A four-state model of the dipole moment μ_z of nitrous oxide, bounded by hand

Nitrous oxide, NNO, is linear, in the order N–N′–O along z. It has N–N′ = 1.13 Å and N′–O = 1.18 Å. Take the Coulomb Hamiltonian Ĥ of 12 electrons (10 more are frozen) in 9 orbitals: 6σ² 1π⁴ 7σ² 2π⁴ of Hartree–Fock (RHF) in cc-pVDZ, and the lowest 3 of the 4 virtual combinations closest to the STO-3G space. A is the dipole moment μ_z, Σqz over all charges q, about the centre of nuclear charge (in D).

Keep only the RHF determinant Φ and the normalized parts 2π² → 3π² of ĤΦ, 2π → 3π of AΦ and 1π² → 3π² of ĤΦ. In that order, rounding defines a finite model. With rows separated by semicolons, the energy above Φ's, in 0.01 Eh, is
H = [0, 28, 0, 24; 28, 130, 15, 14; 0, 15, 71, 5; 24, 14, 5, 157],
and A = −0.604 + 0.1B, with
B = [0, 0, 73, 0; 0, 53, 88, 0; 73, 88, 26, 0; 0, 0, 0, 48].
Enclose ⟨B⟩ in the lowest eigenvector ψ of H, whose eigenvalue is E₀. Bounds are rounded outwards.

The bounds on s² and 2sΔ, and the second proof's energy U, are rounded up before they are used. Widths and the percentage come from the printed numbers.

Without its first row and column, H has Gershgorin discs that start at 130 − 15 − 14 = 101, 71 − 15 − 5 = 51 and 157 − 14 − 5 = 138. By interlacing, its second eigenvalue is at least β = 51. The discs of B give −135 ≤ B ≤ 187. A trial vector with mean energy U and variance σ² is within an angle of ψ whose sine s obeys s² ≤ σ²/(σ² + (β − U)²). If B has mean b and variance Δ² in it, splitting ψ along and across it gives b − 2sΔ − s²(b + 135) ≤ ⟨B⟩ ≤ b + 2sΔ + s²(187 − b).

Φ itself has U = b = 0, σ² = 28² + 24² = 1360 and Δ² = 73² = 5329. So s² ≤ 1360/(1360 + 51²) ≈ 0.344, 2sΔ ≤ 85.7, and ⟨B⟩ lies in [−133, 151].

First-order perturbation theory gives (1, −28/130, 0/71, −24/157), and 20 times that rounds to v = (20, −4, 0, −3). Then v·v = 425, Hv = (−184, −2, −75, −47) and Bv = (0, −212, 1108, −144), so U = −3531/425 ≈ −8.3082, σ² = 41694/425 − U² ≈ 29.077, b = 1280/425 ≈ 3.012 and Δ² = 1293344/425 − b² ≈ 3034. So s² ≤ 29.077/(29.077 + 59.308²) ≈ 0.00820, 2sΔ ≤ 9.98, and ⟨B⟩ lies in [−9, 15].

Correcting each entry but the first by its residual over H_ii − U gives (20, −4 + 35.2/138.3, 75/79.3, −3 + 71.9/165.3), and 5 times that rounds to v = (100, −19, 5, −13). Then v·v = 10555, Hv = (−844, 223, 5, 118) and Bv = (365, −567, 5758, −624), so U = −90146/10555 ≈ −8.540597, σ² = 776014/10555 − U² ≈ 0.57919, b = 84175/10555 ≈ 7.975 and Δ² = 33998654/10555 − b² ≈ 3157. So s² ≤ 0.57919/(0.57919 + 59.541²) ≈ 0.000164, 2sΔ ≤ 1.44, and ⟨B⟩ lies in [6.5, 9.5].

A second proof needs no gap. If H + λB − L is positive, its mean in ψ gives λ⟨B⟩ ≥ L − E₀ ≥ L − U, with U = −8.5405 from the last v. Each L is just under the lowest eigenvalue of H + λB, found numerically, at the best of 12 round λ of each sign. For λ = 0.01 and L = −8.4749 that matrix is [8.4749, 28, 0.73, 24; 28, 139.0049, 15.88, 14; 0.73, 15.88, 79.7349, 5; 24, 14, 5, 165.9549]. Eliminating from the last row up, exactly but shown rounded, leaves [5.00408, 25.97535, 0.00691; 25.97535, 137.82386, 15.4582; 0.00691, 15.4582, 79.58426], then [5.00408, 25.97401; 25.97401, 134.8213], and finally 5.00408 − 25.97401²/134.8213 ≈ 5×10⁻⁵. All pivots are positive, so ⟨B⟩ ≥ (−8.4749 + 8.5405)/0.01 = 6.56.

For λ = −0.01 and L = −8.6236 that matrix is [8.6236, 28, −0.73, 24; 28, 138.0936, 14.12, 14; −0.73, 14.12, 79.3636, 5; 24, 14, 5, 165.1436]. Eliminating from the last row up, exactly but shown rounded, leaves [5.13573, 25.96541, −1.45664; 25.96541, 136.90675, 13.69613; −1.45664, 13.69613, 79.21222], then [5.10894, 26.21727; 26.21727, 134.53864], and finally 5.10894 − 26.21727²/134.53864 ≈ 4×10⁻⁵. All pivots are positive, so ⟨B⟩ ≤ (−8.6236 + 8.5405)/(−0.01) = 8.31.

The second proof's interval is 1.7 times narrower than the first proof's best. Together they put ⟨B⟩ in [6.56, 8.31], and this model's ⟨A⟩ in [0.052, 0.227] D. Diagonalization (uncertified) gives E₀ = −8.5452, a second eigenvalue of 67.9 against β = 51, and ⟨B⟩ = 7.437, of whose size the width is 24%. With all ¹A₁ states of these orbitals, ⟨A⟩ would be −0.17; the bounds cover neither the truncation nor the rounding.